Ising model on the checkerboard lattice, with J₁, J₂, J₂′, J₄, J₅ and h

The infinite checkerboard lattice consists of the integer points (x, y) with x + y odd, with metric R² = x² + y². Only symmetries that also keep the grid of points with x and y both even count. Each site has a spin σ = ±1, and H = Σ J σᵢσⱼ − Σ h σᵢ, counting each pair once, with couplings labelled by symmetry class.

class | R² | example | pairs per site
1 | 2 | (1,0) to (0,1) | 2
2 | 4 | (−1,0) to (1,0) | 1
2′ | 4 | (0,1) to (2,1) | 1
4 | 10 | (3,0) to (0,1) | 4
5 | 16 | (−3,0) to (1,0) | 1

Bound the ground-state energy per site, E₀, for (J₁, J₂, J₂′, J₄, J₅, h) = (6, −2, 2, −1, 1, 22), (5, 1, 1, −1, 1, 16), (12, −1, 4, −1, 1, 23) and (8, 6, −2, 4, 8, 55).

With spatial averages M = ⟨σ⟩ and C = ⟨σᵢσⱼ⟩, the energy per site is E = 2J₁C₁ + J₂C₂ + J₂′C₂′ + 4J₄C₄ + J₅C₅ − hM. An inequality that holds in every state of a small cluster can be averaged over all the cluster's symmetry images. That makes it a linear constraint on these moments in any configuration, periodic or not. Below, a, b, c, … are the values on a cluster's sites, in order, and brackets give the classes of their pairs. Each step adds a constraint that the last optimum violates, and minimizes E again. The steps were picked from a wider search, with the final certificate known.

For (6, −2, 2, −1, 1, 22), E = −22M + 12C₁ − 2C₂ + 2C₂′ − 4C₄ + C₅. Term by term, E ≥ −43 at the moments (M, C₁, C₂, C₂′, C₄, C₅) = (1, −1, 1, −1, 1, −1).
On the pair a (1,0), b (0,1) [in class 1], L₁ = ⟨(1−a)(1−b)⟩ = 1 − 2M + C₁ ≥ 0. It was −2 at the last optimum; now linear programming gives E ≥ −21 at (0, −1, 1, −1, 1, −1).
On the triangle a (1,0), b (−2,1), c (1,2) [ac in class 2′; ab, bc in 4], ⟨(a−b+c)²⟩ = 3 + 2C₂′ − 4C₄ ≥ 1, as the sum is odd, so L₂ = 1 + C₂′ − 2C₄ ≥ 0. It was −2; now E ≥ −17 at (0, −1, 1, −1, 0, −1).
On (1,0), (3,0), (0,1) [ac in 1; ab in 2; bc in 4], (a−b+c)² ≥ 1 gives L₃ = 1 + C₁ − C₂ − C₄ ≥ 0. It was −1; now E ≥ −16 at (1/2, 0, 1, −1, 0, −1).
On (−3,0), (1,0) [in class 5], L₄ = ⟨(1−a)(1−b)⟩ = 1 − 2M + C₅ ≥ 0. It was −1; now E ≥ −15 at (1/2, 0, 1, −1, 0, 0).
On (0,1), (2,1) [in class 2′], L₅ = ⟨(1−a)(1−b)⟩ = 1 − 2M + C₂′ ≥ 0. It was −1, but (0, −1, 0, −1, 0, −1) still reaches −15.
On (1,0), (0,1), (2,1) [ab, ac in 1; bc in 2′], (a+b+c)² ≥ 1 gives L₆ = 1 + 2C₁ + C₂′ ≥ 0. It was −2; now E ≥ −43/3 at (1/3, −1/3, 1/3, −1/3, 1/3, −1/3).
On the square a (1,0), b (0,1), c (2,1), d (1,2) [ab, ac, bd, cd in 1; ad, bc in 2′], ⟨(a+b+c+d−1)²⟩ = 5 − 8M + 8C₁ + 4C₂′ ≥ 1, so L₇ = 1 − 2M + 2C₁ + C₂′ ≥ 0. It was −2/3; now E ≥ −14 at (1/2, 0, 1/2, 0, 1/2, 0).
The certificate is E + 14 = 9L₁ + L₂ + 2L₃ + L₄ + (1/2)L₅ + (1/2)L₇, in which no term is negative. From above, a search of periodic cells suggests σ = −1 only at (0,−1), (3,0), (0,1), (1,4), with periods (4,4), (4,−4) (16-site 2√2×2√2 cell). Per cell 16 of 32, 4 of 16, 8 of 16, 16 of 64 and 8 of 16 pairs are antiparallel, which matches the optimum, so E₀ = −14.
Relative to the ordering energy (a uniformly random configuration’s energy minus this one’s), 14, the gap went 207%, 50%, 21%, 14%, 7.1%, 7.1%, 2.4%, 0, and dropping one constraint reopens it to 64% (L₁), 7.1% (L₂), 21% (L₃), 7.1% (L₄), 2.4% (L₅) or 2.4% (L₇). For general couplings the multipliers are (J₂ − 2J₂′ − 4J₄ − 2J₅ + h)/2 on L₁, (J₂ − 4J₄)/2 on L₂, −J₂ on L₃, J₅ on L₄, (2J₂′ + 4J₄ + h − 4J₁ − 3J₂ − 2J₅)/4 on L₅ and (4J₁ + J₂ + 2J₂′ + 4J₄ + 2J₅ − h)/4 on L₇. Varying h alone, the proof holds for 20 ≤ h ≤ 24. Above 24 the structure is beaten by σ = +1 everywhere, with moments (1, 1, 1, 1, 1, 1).

For (5, 1, 1, −1, 1, 16), E = −16M + 10C₁ + C₂ + C₂′ − 4C₄ + C₅. With L₁ to L₇, E ≥ −15 at (0, −1, −1, 1, 1, −1).
On (0,−1), (3,0), (0,1) [ac in 2; ab, bc in 4], (a−b+c)² ≥ 1 gives L₈ = 1 + C₂ − 2C₄ ≥ 0. It was −2; now E ≥ −35/3 at (0, −1, −1/3, 1, 1/3, −1).
On (1,0), (−2,1), (0,1) [ac in 1; bc in 2′; ab in 4], (a−b+c)² ≥ 1 gives L₉ = 1 + C₁ − C₂′ − C₄ ≥ 0. It was −4/3; now E ≥ −53/5 at (2/5, −1/5, 1/5, 1/5, 3/5, −1/5).
On a (0,−1), b (1,0), c (3,0), d (0,1) [ab, bd in 1; ad, bc in 2; ac, cd in 4], ⟨(a+b−c+d−1)²⟩ = 5 − 4M + 4C₁ − 4C₄ ≥ 1, so L₁₀ = 1 − M + C₁ − C₄ ≥ 0. It was −1/5; now E ≥ −31/3 at (1/3, −1/3, −1/3, 1/3, 1/3, −1/3).
On the square a (0,−1), b (−1,0), c (1,0), d (0,1) [ab, ac, bd, cd in 1; ad, bc in 2], ⟨(a+b+c+d−1)²⟩ = 5 − 8M + 8C₁ + 4C₂ ≥ 1, so L₁₁ = 1 − 2M + 2C₁ + C₂ ≥ 0. It was −2/3; now E ≥ −10 at (1/2, 0, 0, 0, 1/2, 0).
The certificate is E + 10 = 4L₁ + L₄ + L₇ + (1/2)L₈ + 3L₁₀ + (1/2)L₁₁. Take σ = −1 only where 3x + y ≡ 1 mod 8 (8-site cell). Per cell 8 of 16, 4 of 8, 4 of 8, 8 of 32 and 4 of 8 pairs are antiparallel, which matches the optimum, so E₀ = −10.
Relative to the ordering energy, 10, the gap went 50%, 17%, 6.0%, 3.3%, 0, and dropping one constraint reopens it to 30% (L₁), 10% (L₄), 3.3% (L₇), 6.0% (L₁₀) or 3.3% (L₁₁). Dropping just L₈ costs nothing. For general couplings the multipliers are h − 2J₁ − 2J₅ on L₁, J₅ on L₄, J₂′ on L₇, (2J₂ + 2J₂′ + h − 4J₁ − 4J₄ − 2J₅)/4 on L₈, (4J₁ − 2J₂ − 2J₂′ − 4J₄ + 2J₅ − h)/2 on L₁₀ and (4J₁ + 2J₂ − 2J₂′ + 4J₄ + 2J₅ − h)/4 on L₁₁. Varying h alone, the proof holds for 14 ≤ h ≤ 18.

For (12, −1, 4, −1, 1, 23), E = −23M + 24C₁ − C₂ + 4C₂′ − 4C₄ + C₅. With L₁ to L₁₁, E ≥ −18 at (0, −1, 1, 1, −1, −1).
On (−1,0), (1,0), (3,0) [ab, bc in 2; ac in 5], (a−b+c)² ≥ 1 gives L₁₂ = 1 − 2C₂ + C₅ ≥ 0. It was −2; now E ≥ −49/3 at (1/3, −1/3, 1/3, 1/3, 1/3, −1/3).
On a (0,−1), b (−1,0), c (1,0), d (3,0), e (0,1), f (2,1), g (1,2), add these lines, whose means follow the arrows:
  −(a + c + d + e + f + g) − 2b → −8M
  2(ac + df) + ab + be + ce + fg → 8C₁
  ae − bc − 2cd → −2C₂
  −(cg + ef) → −2C₂′
  −(ag + bf + de) − 2ad → −5C₄
  bd → C₅
  bg + dg − 2af → 0, in a further class 3, with R² = 8
Over 2⁷ states the least sum is −8, so L₁₃ = 8 − 8M + 8C₁ − 2C₂ − 2C₂′ − 5C₄ + C₅ ≥ 0. It was −2/3; now E ≥ −65/4 at (1/4, −1/2, 1/2, 1/2, 0, 0).
The certificate is E + 65/4 = (19/8)L₁ + (61/8)L₇ + (27/8)L₉ + L₁₁ + (7/8)L₁₂ + (1/8)L₁₃. Take σ = −1 only where y ≡ 0, 3, 5 mod 8 (8-site cell). Per cell 12 of 16, 2 of 8, 2 of 8, 16 of 32 and 4 of 8 pairs are antiparallel, which matches the optimum, so E₀ = −65/4.
Relative to the ordering energy, 65/4, the gap went 11%, 0.51%, 0, and dropping one constraint reopens it to 5.8% (L₁), 17% (L₇), 4.6% (L₁₁), 11% (L₁₂) or 0.51% (L₁₃). Dropping just L₉ costs nothing. The simpler choice of σ = −1 only where x ≡ 0 mod 2 (2-site cell) has moments (0, −1, 1, 1, −1, 1), so the certificate's nonzero term is L₁₃ = 2, and it lies (1/8)·2 = 1/4 above the lower bound.

For (8, 6, −2, 4, 8, 55), E = −55M + 16C₁ + 6C₂ − 2C₂′ + 16C₄ + 8C₅. With L₁ to L₁₃, E ≥ −55 at (1, 1, −1, 1, −1, 1).
On (3,0), (0,1) [in class 4], L₁₄ = ⟨(1−a)(1−b)⟩ = 1 − 2M + C₄ ≥ 0. It was −2; now E ≥ −34 at (0, −1/2, 0, 1, −1, −1).
On the sites of L₈, (a+b+c)² ≥ 1 gives L₁₅ = 1 + C₂ + 2C₄ ≥ 0. It was −1; now E ≥ −163/5 at (1/5, −2/5, 1/5, 1, −3/5, −3/5).
On (−3,0), (1,0), (0,1) [bc in 1; ac in 4; ab in 5], (a+b+c)² ≥ 1 gives L₁₆ = 1 + C₁ + C₄ + C₅ ≥ 0. It was −3/5; now E ≥ −95/3 at (1/3, −1/3, 1/3, 1, −1/3, −1/3).
On a (0,−1), b (−1,0), c (1,0), d (3,0), e (0,1) [ab, ac, be, ce in 1; ae, bc, cd in 2; ad, de in 4; bd in 5], ⟨(a+b+c+d+e−2)²⟩ = 9 − 20M + 8C₁ + 6C₂ + 4C₄ + 2C₅ ≥ 1, so L₁₇ = 4 − 10M + 4C₁ + 3C₂ + 2C₄ + C₅ ≥ 0. It was −2/3; now E ≥ −495/17 at (5/17, −3/17, 5/17, 1, −7/17, −7/17).
On a (0,−1), b (−1,0), c (1,0), d (3,0), e (0,1), f (3,2), g (0,3), add:
  −3(a + b + c + d + e + g) → −18M
  ab + ac + be + ce → 4C₁
  ae + bc + cd + eg → 4C₂
  −df → −C₂′
  ad + bg + cg + de + fg → 5C₄
  ag + bd → 2C₅
Over 2⁷ states the least sum is −8, so L₁₈ = 8 − 18M + 4C₁ + 4C₂ − C₂′ + 5C₄ + 2C₅ ≥ 0. It was −12/17; now E ≥ −115/4 at (1/4, −1/2, 1/2, 1, −1/2, 0).
On a (0,−1), b (2,−1), c (−1,0), d (3,0), e (−1,2), f (3,2), g (0,3), k (2,3), add:
  −2(a + b + c + d + e + f + g + k) → −16M
  ac + bd + eg + fk → 4C₁
  ad + ae + bc + bf + cg + dk + ek + fg → 8C₄
  ag + bk + cd + ef → 4C₅
Over 2⁸ states the least sum is −8, so L₁₉ = 2 − 4M + C₁ + 2C₄ + C₅ ≥ 0. It was −1/2; now E ≥ −319/12 at (5/12, −1/6, 1/3, 5/6, 0, −1/6).
The certificate is E + 319/12 = (9/2)L₁ + (3/8)L₄ + (5/8)L₉ + (1/6)L₁₇ + (11/8)L₁₈ + (113/24)L₁₉. Take σ = −1 only where 4x + 3y ≡ 0, 3, 5, 11, 13, 19, 21 mod 24 (24-site cell). Per cell 28 of 48, 8 of 24, 2 of 24, 48 of 96 and 14 of 24 pairs are antiparallel, which matches the optimum, so E₀ = −319/12.
Relative to the ordering energy, 319/12, the gap went 107%, 28%, 23%, 19%, 9.5%, 8.2%, 0, and dropping one constraint reopens it to 3.2% (L₁), 0.31% (L₄), 0.52% (L₉), 0.16% (L₁₇), 3.4% (L₁₈) or 8.2% (L₁₉). As C₁ = −1/6 − (1/4)L₄ + (1/4)L₉ + (1/3)L₁₇ − (1/4)L₁₈ + (5/12)L₁₉, any configuration within ε of E₀ has −1/6 − (2/3)ε ≤ C₁ ≤ −1/6 + 2ε.

The searches whose results were kept took 1 s.